When does a star of 5 + 30 + 3 relativistic bosons with masses 1, 3 and 10 collapse?

In the 3D continuum, H = Σ √(pᵢ² + mᵢ²) − GΣ mᵢmⱼ/rᵢⱼ, with ħ = c = 1. The bosons are 5 of mass 1 (A), 30 of mass 3 (B) and 3 of mass 10 (C). Bound G*, the coupling beyond which H has no lower bound.

Final and intermediate bounds are rounded outwards (lower ones down, upper ones up), with each t rounded up. Gaps come from the printed bounds.

1. Sharing out the pairs. By Kato's inequality, √(p² + m²) ≥ |p| ≥ 2/(πr) about any point. Split each pair's attraction between its two ends, and call a particle's total its load. Then H ≥ 0 if G times every load is at most 2/π. In units of G, the strengths total 10 for AA, 3915 for BB, 300 for CC, 450 for AB, 150 for AC and 2700 for BC.
Split evenly, each A carries (10 + 0.5·450 + 0.5·150)/5 = 62, B carries (3915 + 0.5·450 + 0.5·2700)/30 = 183 and C carries (300 + 0.5·150 + 0.5·2700)/3 = 575. So G* ≥ 2/(π·575) ≥ 0.001107.
If A takes all of AB, A takes all of AC and B takes 0.88 of BC, each A carries (10 + 450 + 150)/5 = 122, B carries (3915 + 0.88·2700)/30 = 209.7 and C carries (300 + 0.12·2700)/3 = 208. So G* ≥ 2/(π·209.7) ≥ 0.003035.

2. A collapsing state. √(p² + m²) ≤ |p| + m, and e^(−ar) has ⟨|p|⟩ = 8a/(3π). Clouds from e^(−ar) and e^(−br) have ⟨1/r₁₂⟩ = ab(a² + 3ab + b²)/(a + b)³, which is 5a/8 at a = b. Put A in a state so wide that only its rest mass counts, B in e^(−3λr) and C in e^(−7λr). The kinetic energy is at most the rest mass plus 888λ/(3π). The attraction is Gλ times 3915·5·3/8 + 300·5·7/8 + 2700·3·7·(3² + 3·3·7 + 7²)/10³ ≥ 15513. If that wins, ⟨H⟩ → −∞ as λ grows, so G* ≤ 888/(3π·15513) ≤ 0.006074.

Result: 0.003035 ≤ G* ≤ 0.006074. Relative to the upper bound, 0.006074, the gaps are 81.8% (even split) and 50.0% (tuned split).

Below collapse, use √(p² + m²) ≥ t|p| + m√(1 − t²) with t ≥ πG·load/2, so that t|p| cancels each load. From above, ⟨√(p² + m²)⟩ ≤ √(⟨p²⟩ + m²). At G = 0.002, t = 0.384, 0.659, 0.654 puts the lowest energy above 5·√(1 − 0.384²) + 90·√(1 − 0.659²) + 30·√(1 − 0.654²) ≥ 95.00. Step 2's state at λ = 0.31 puts it below 5 + 30·√(0.93² + 3²) + 3·√(2.17² + 10²) − 0.002·0.31·15513 ≤ 120.31, against the rest mass 125.

Second case. The bosons are 5 of mass 2 (A), 30 of mass 3 (B) and 3 of mass 10 (C).

1. Sharing out the pairs. In units of G, the strengths total 40 for AA, 3915 for BB, 300 for CC, 900 for AB, 300 for AC and 2700 for BC.
Split evenly, each A carries (40 + 0.5·900 + 0.5·300)/5 = 128, B carries (3915 + 0.5·900 + 0.5·2700)/30 = 190.5 and C carries (300 + 0.5·300 + 0.5·2700)/3 = 600. So G* ≥ 2/(π·600) ≥ 0.001061.
If A takes 0.81 of AB, A takes all of AC and B takes 0.87 of BC, each A carries (40 + 0.81·900 + 300)/5 = 213.8, B carries (3915 + 0.19·900 + 0.87·2700)/30 = 214.5 and C carries (300 + 0.13·2700)/3 = 217. So G* ≥ 2/(π·217) ≥ 0.002933.

2. A collapsing state. Put A in e^(−2λr), B in e^(−3λr) and C in e^(−7λr). The kinetic energy is at most the rest mass plus 968λ/(3π). The attraction is Gλ times 40·5·2/8 + 3915·5·3/8 + 300·5·7/8 + 900·2·3·(2² + 3·2·3 + 3²)/5³ + 300·2·7·(2² + 3·2·7 + 7²)/9³ + 2700·3·7·(3² + 3·3·7 + 7²)/10³ ≥ 17450. If that wins, ⟨H⟩ → −∞ as λ grows, so G* ≤ 968/(3π·17450) ≤ 0.005886.

Result: 0.002933 ≤ G* ≤ 0.005886. Relative to the upper bound, 0.005886, the gaps are 82.0% (even split) and 50.2% (tuned split).

At G = 0.002, t = 0.672, 0.674, 0.682 puts the lowest energy above 10·√(1 − 0.672²) + 90·√(1 − 0.674²) + 30·√(1 − 0.682²) ≥ 95.83. Step 2's state at λ = 0.32 puts it below 5·√(0.64² + 2²) + 30·√(0.96² + 3²) + 3·√(2.24² + 10²) − 0.002·0.32·17450 ≤ 124.58, against the rest mass 130.

Third case. The bosons are 5 of mass 3 (A), 30 of mass 4 (B) and 3 of mass 6 (C).

1. Sharing out the pairs. In units of G, the strengths total 90 for AA, 6960 for BB, 108 for CC, 1800 for AB, 270 for AC and 2160 for BC.
Split evenly, each A carries (90 + 0.5·1800 + 0.5·270)/5 = 225, B carries (6960 + 0.5·1800 + 0.5·2160)/30 = 298 and C carries (108 + 0.5·270 + 0.5·2160)/3 = 441. So G* ≥ 2/(π·441) ≥ 0.001443.
If A takes 0.63 of AB, A takes all of AC and B takes 0.63 of BC, each A carries (90 + 0.63·1800 + 270)/5 = 298.8, B carries (6960 + 0.37·1800 + 0.63·2160)/30 ≤ 299.6 and C carries (108 + 0.37·2160)/3 = 302.4. So G* ≥ 2/(π·302.4) ≥ 0.002105.

2. A collapsing state. Put A in e^(−3λr), B in e^(−4λr) and C in e^(−5λr). The kinetic energy is at most the rest mass plus 1200λ/(3π). The attraction is Gλ times 90·5·3/8 + 6960·5·4/8 + 108·5·5/8 + 1800·3·4·(3² + 3·3·4 + 4²)/7³ + 270·3·5·(3² + 3·3·5 + 5²)/8³ + 2160·4·5·(4² + 3·4·5 + 5²)/9³ ≥ 28357. If that wins, ⟨H⟩ → −∞ as λ grows, so G* ≤ 1200/(3π·28357) ≤ 0.004491.

Result: 0.002105 ≤ G* ≤ 0.004491. Relative to the upper bound, 0.004491, the gaps are 67.9% (even split) and 53.1% (tuned split).

At G = 0.001, t = 0.470, 0.471, 0.476 puts the lowest energy above 15·√(1 − 0.470²) + 120·√(1 − 0.471²) + 18·√(1 − 0.476²) ≥ 134.92. Step 2's state at λ = 0.2 puts it below 5·√(0.6² + 3²) + 30·√(0.8² + 4²) + 3·√(1² + 6²) − 0.001·0.2·28357 ≤ 150.26, against the rest mass 153.